Keeping one direction of a positive remainder for a well between two plateaus

(a) A particle on the line has H = −d²/dx² + V with V = 20 tanh⁴x + (1/2) tanh²x + 4 tanh x (ħ²/2m = 1). E₀ is its lowest energy. Compare V with a solvable potential, then improve that bound by the Cauchy–Schwarz inequality.
(b) As in (a), with V = 36 tanh⁴x + (1/2) tanh²x + 4 tanh x.
(c) As in (a), with V = 60 tanh⁴x + (1/2) tanh²x + 4 tanh x.

Bounds are rounded outwards (lower ones down, upper ones up). Percentages come from the rounded numbers as printed.

(a) Put t = tanh x ∈ (−1, 1), so that t′ = 1 − t² and V = 20t⁴ + t²/2 + 4t, which tends to 33/2 on the left and 49/2 on the right.

With the Rosen–Morse potential V₀ = 12t² + 3t, H₀ has levels eₙ = 12 − (3 − n)² − (9/4)/(3 − n)² while 3 − n > √6/2, and a continuum from 9. It has φ = e^(−x/2) sech³x at energy e₀ = 11/4 and a gap Δ = 75/16 above it. The remainder P = V − V₀ + 7/3 is nonnegative,
  V − V₀ + 7/3 = 20t⁴ − 23t²/2 + t + 7/3 = 20(t² − 3/10)² + (1/2)(t + 1)² + 1/30 ≥ 0
and dropping it gives E₀ ≥ 11/4 − 7/3 = 5/12.

Keep instead P ≥ |Pφ⟩⟨Pφ|/⟨P⟩ and H₀ ≥ e₀ + Δ(1 − |φ⟩⟨φ|). Their sum exceeds e₀ by at least the lower eigenvalue δ of a 2 × 2 matrix on the span of φ and Pφ, with trace Δ + ⟨P²⟩/⟨P⟩ and determinant Δ⟨P⟩. Averaging over the normalized φ², (n + 6)⟨tⁿ⁺¹⟩ = n⟨tⁿ⁻¹⟩ − ⟨tⁿ⟩, so ⟨t⟩ = −1/6, ⟨t²⟩ = 1/6, ⟨t³⟩ = −1/16, ⟨t⁴⟩ = 1/16, ⟨t⁵⟩ = −1/32, ⟨t⁶⟩ = 1/32 and ⟨t⁸⟩ = 7/384. Then
  ⟨P⟩ = ⟨20t⁴ − 23t²/2 + t + 7/3⟩ = 5/4 − 23/12 − 1/6 + 7/3 = 3/2
  ⟨P²⟩ = ⟨400t⁸ − 460t⁶ + 40t⁵ + 2707t⁴/12 − 23t³ − 158t²/3 + 14t/3 + 49/9⟩ = 175/24 − 115/8 − 5/4 + 2707/192 + 23/16 − 79/9 − 7/9 + 49/9 = 1781/576
  trace = 75/16 + (1781/576)/(3/2) = 5831/864 and determinant = 225/32
so E₀ ≥ 5/12 + δ = 5/12 + 5831/1728 − √((5831/1728)² − 225/32) > 1.704. From above, φ itself gives E₀ ≤ 5/12 + 3/2 = 23/12 < 1.917.

So 1.704 ≤ E₀ ≤ 1.917, a gap of 7.4% of the zero-point energy (2.89). Numerically (uncertified) E₀ ≈ 1.8545. On the same scale the lower bounds 0.416 and 1.704 miss it by 50% and 5.2%, and the upper by 2.2%. The projection recovers 90% of what dropping P lost.

(b) Put t = tanh x ∈ (−1, 1), so that t′ = 1 − t² and V = 36t⁴ + t²/2 + 4t, which tends to 65/2 on the left and 81/2 on the right.

With the Rosen–Morse potential V₀ = 20t² + 4t, H₀ has levels eₙ = 20 − (4 − n)² − 4/(4 − n)² while 4 − n > √2, and a continuum from 16. It has φ = e^(−x/2) sech⁴x at energy e₀ = 15/4 and a gap Δ = 245/36 above it. The remainder P = V − V₀ + 8/3 is nonnegative,
  V − V₀ + 8/3 = 36t⁴ − 39t²/2 + 8/3 = 36(t² − 13/48)² + 5/192 ≥ 0
and dropping it gives E₀ ≥ 15/4 − 8/3 = 13/12.

Averaging over the normalized φ², (n + 8)⟨tⁿ⁺¹⟩ = n⟨tⁿ⁻¹⟩ − ⟨tⁿ⟩, so ⟨t²⟩ = 1/8, ⟨t⁴⟩ = 3/80, ⟨t⁶⟩ = 1/64 and ⟨t⁸⟩ = 1/128. Then
  ⟨P⟩ = ⟨36t⁴ − 39t²/2 + 8/3⟩ = 27/20 − 39/16 + 8/3 = 379/240
  ⟨P²⟩ = ⟨1296t⁸ − 1404t⁶ + 2289t⁴/4 − 104t² + 64/9⟩ = 81/8 − 351/16 + 6867/320 − 13 + 64/9 = 10823/2880
  trace = 245/36 + (10823/2880)/(379/240) = 31331/3411 and determinant = 18571/1728
so E₀ ≥ 13/12 + δ = 13/12 + 31331/6822 − √((31331/6822)² − 18571/1728) > 2.459. From above, φ itself gives E₀ ≤ 13/12 + 379/240 = 213/80 < 2.663.

So 2.459 ≤ E₀ ≤ 2.663, a gap of 5.9% of the zero-point energy (3.48). Numerically (uncertified) E₀ ≈ 2.6133. On the same scale the lower bounds 1.083 and 2.459 miss it by 44% and 4.4%, and the upper by 1.4%. The projection recovers 90% of what dropping P lost.

(c) Put t = tanh x ∈ (−1, 1), so that t′ = 1 − t² and V = 60t⁴ + t²/2 + 4t, which tends to 113/2 on the left and 129/2 on the right.

With the Rosen–Morse potential V₀ = 30t² + 5t, H₀ has levels eₙ = 30 − (5 − n)² − (25/4)/(5 − n)² while 5 − n > √10/2, and a continuum from 25. It has φ = e^(−x/2) sech⁵x at energy e₀ = 19/4 and a gap Δ = 567/64 above it. The remainder P = V − V₀ + 17/4 is nonnegative,
  V − V₀ + 17/4 = 60t⁴ − 59t²/2 − t + 17/4 = 60(t² − 1/4)² + (1/2)(1 − t)² ≥ 0
and dropping it gives E₀ ≥ 19/4 − 17/4 = 1/2.

Averaging over the normalized φ², (n + 10)⟨tⁿ⁺¹⟩ = n⟨tⁿ⁻¹⟩ − ⟨tⁿ⟩, so ⟨t⟩ = −1/10, ⟨t²⟩ = 1/10, ⟨t³⟩ = −1/40, ⟨t⁴⟩ = 1/40, ⟨t⁵⟩ = −1/112, ⟨t⁶⟩ = 1/112 and ⟨t⁸⟩ = 1/256. Then
  ⟨P⟩ = ⟨60t⁴ − 59t²/2 − t + 17/4⟩ = 3/2 − 59/20 + 1/10 + 17/4 = 29/10
  ⟨P²⟩ = ⟨3600t⁸ − 3540t⁶ − 120t⁵ + 5521t⁴/4 + 59t³ − 999t²/4 − 17t/2 + 289/16⟩ = 225/16 − 885/28 + 15/14 + 5521/160 − 59/40 − 999/40 + 17/20 + 289/16 = 2351/224
  trace = 567/64 + (2351/224)/(29/10) = 162121/12992 and determinant = 16443/640
so E₀ ≥ 1/2 + δ = 1/2 + 162121/25984 − √((162121/25984)² − 16443/640) > 3.101. From above, φ itself gives E₀ ≤ 1/2 + 29/10 = 17/5 = 3.4.

So 3.101 ≤ E₀ ≤ 3.400, a gap of 7.3% of the zero-point energy (4.07). Numerically (uncertified) E₀ ≈ 3.3363. On the same scale the lower bounds 0.500 and 3.101 miss it by 70% and 5.8%, and the upper by 1.6%. The projection recovers 92% of what dropping P lost.